Ising asymmetric ladder, with J₁, J₂, J₃, J₄, J₅ and h

Each cell of an infinite asymmetric ladder has spins a and b, each ±1. A prime marks a spin of the previous cell. The energy is the sum over cells of w = J₁ab + J₂aa′ + J₃bb′ + J₄ba′ + J₅aba′b′ − h(a + b). Bound the least energy per cell, E₀, over all sequences, for (J₁, J₂, J₃, J₄, J₅, h) = (6, 6, −8, −7, −3, 2), (6, 2, 7, 3, 2, 9) and (1, 2, 2, 2, 2, 5).

Write a cell (a, b) as U = ++, X = +−, Y = −+ or D = −−. A sequence is a walk v → v′ on 4 states, the last cell, and w(x) is the cost of appending x. For any function u, u(v′) − u(v) telescopes, so E₀ ≥ min [w + u(v′) − u(v)] over all steps. Any cycle's mean cost is an upper bound, and the best u reaches the minimum mean cycle.

For (6, 6, −8, −7, −3, 2), no step is cheaper than appending Y to U, so E₀ ≥ −6 − 6 − 8 − 7 + 3 = −24. Let fₖ(v) = min [w + fₖ₋₁(v′)], with f₀ = 0, be the least cost of k steps from v.

v | w(U) | w(X) | w(Y) | w(D) | f₁ | f₂ | f₃ | f₄
U | −10 | 18 | −24 | 16 | −24 | −38 | −52 | −66
X | 12 | −4 | −14 | 6 | −14 | −28 | −42 | −56
Y | −2 | −14 | −4 | 20 | −14 | −28 | −42 | −56
D | 8 | −24 | 18 | −2 | −24 | −38 | −52 | −66

Cutting the walk into free pieces of k steps gives E₀ ≥ min fₖ/k = −24, −19, −52/3, −33/2. Karp's algorithm finds the cycle (XY), which gives E₀ ≤ −14, leaving gaps of 30%, 15%, 10%, 7.6%. Gaps are relative to the full range of the energy per cell, from the minimum to the maximum mean cycle, 33. Take u = min [fₖ + 14k] over k = 0 to 4. Then no excess Δ = w + u(v′) − u(v) + 14 is negative:

v | u | Δ(U) | Δ(X) | Δ(Y) | Δ(D)
U | −10 | 4 | 42 | 0 | 30
X | 0 | 16 | 10 | 0 | 10
Y | 0 | 2 | 0 | 10 | 24
D | −10 | 22 | 0 | 42 | 12

Δ vanishes along Y → X → Y, which repeats (XY), so E₀ = J₄ + J₅ − J₁ − J₂ − J₃ = −14. No other cycle ties. A cheapest fault, …(XY) UY (XY)…, pays 2 on Y → U. Now vary h ≥ 0 alone. As E₀ is concave, certificates at the crossings and limits (not shown) prove the whole table.

a ground state | E₀ | range
(XY) | −14 | 0 ≤ h ≤ 3
(UY) | −11 − h | 3 ≤ h ≤ 5
(U) | −6 − 2h | h ≥ 5

For (6, 2, 7, 3, 2, 9), no step is cheaper than appending U to D, so E₀ ≥ 6 − 2 − 7 − 3 + 2 − 18 = −22.

v | w(U) | w(X) | w(Y) | w(D) | f₁ | f₂ | f₃ | f₄
U | 2 | −16 | 0 | 14 | −16 | −32 | −48 | −64
X | −16 | 2 | −10 | 24 | −16 | −32 | −48 | −64
Y | −12 | −10 | 2 | 20 | −12 | −28 | −44 | −60
D | −22 | 0 | −16 | 38 | −22 | −38 | −54 | −70

So E₀ ≥ min fₖ/k = −22, −19, −18, −35/2. Karp's algorithm finds the cycle (UX), which gives E₀ ≤ −16, leaving gaps of 11%, 5.6%, 3.7%, 2.8%. Gaps are relative to the full range, 54. Take u = min [fₖ + 16k] over k = 0 to 4. Then no excess Δ = w + u(v′) − u(v) + 16 is negative:

v | u | Δ(U) | Δ(X) | Δ(Y) | Δ(D)
U | 0 | 18 | 0 | 16 | 24
X | 0 | 0 | 18 | 6 | 34
Y | 0 | 4 | 6 | 18 | 30
D | −6 | 0 | 22 | 6 | 54

Δ vanishes along X → U → X, which repeats (UX), so E₀ = J₂ − J₃ − J₅ − h = −16. No other cycle ties. A cheapest fault, …(UX) YUX (UX)…, pays 6 on X → Y and 4 on Y → U, or 10 in all. Now vary J₄ alone.

a ground state | E₀ | range
(XY) | J₄ − 13 | J₄ ≤ −3
(UX) | −16 | −3 ≤ J₄ ≤ 13
(UXY) | (−35 − J₄)/3 | 13 ≤ J₄ ≤ 29/2
(UXDY) | −2 − J₄ | J₄ ≥ 29/2

For (1, 2, 2, 2, 2, 5), no step is cheaper than appending U to Y, so E₀ ≥ 1 − 2 + 2 − 2 − 2 − 10 = −13.

v | w(U) | w(X) | w(Y) | w(D) | f₁ | f₂ | f₃ | f₄
U | −1 | −5 | −1 | 7 | −5 | −14 | −19 | −28
X | −9 | 3 | −1 | 7 | −9 | −14 | −23 | −28
Y | −13 | −1 | 3 | 11 | −13 | −18 | −27 | −32
D | −13 | −1 | −5 | 19 | −13 | −18 | −27 | −32

So E₀ ≥ min fₖ/k = −13, −9, −9, −8. Karp's algorithm finds the cycle (UX), which gives E₀ ≤ −7, leaving gaps of 23%, 7.7%, 7.7%, 3.8%. Gaps are relative to the full range, 26. Take u = min [fₖ + 7k] over k = 0 to 4. Then no excess Δ = w + u(v′) − u(v) + 7 is negative:

v | u | Δ(U) | Δ(X) | Δ(Y) | Δ(D)
U | 0 | 6 | 0 | 0 | 8
X | −2 | 0 | 10 | 2 | 10
Y | −6 | 0 | 10 | 10 | 18
D | −6 | 0 | 10 | 2 | 26

Δ vanishes along X → U → X, which repeats (UX), so E₀ = J₂ − J₃ − J₅ − h = −7. Other cycles, such as (UY), have no excess either. In all, 4 steps on 3 states lie on such cycles. The largest eigenvalue of their adjacency matrix is the root 1.4142 of x² − 2, whose logarithm, 0.347, is the residual entropy per cell. Now vary h ≥ 0 alone.

a ground state | E₀ | range
(UXDY) | −4 | 0 ≤ h ≤ 3/2
(UXY) | (−9 − 2h)/3 | 3/2 ≤ h ≤ 3
(UX) | −2 − h | 3 ≤ h ≤ 11
(U) | 9 − 2h | h ≥ 11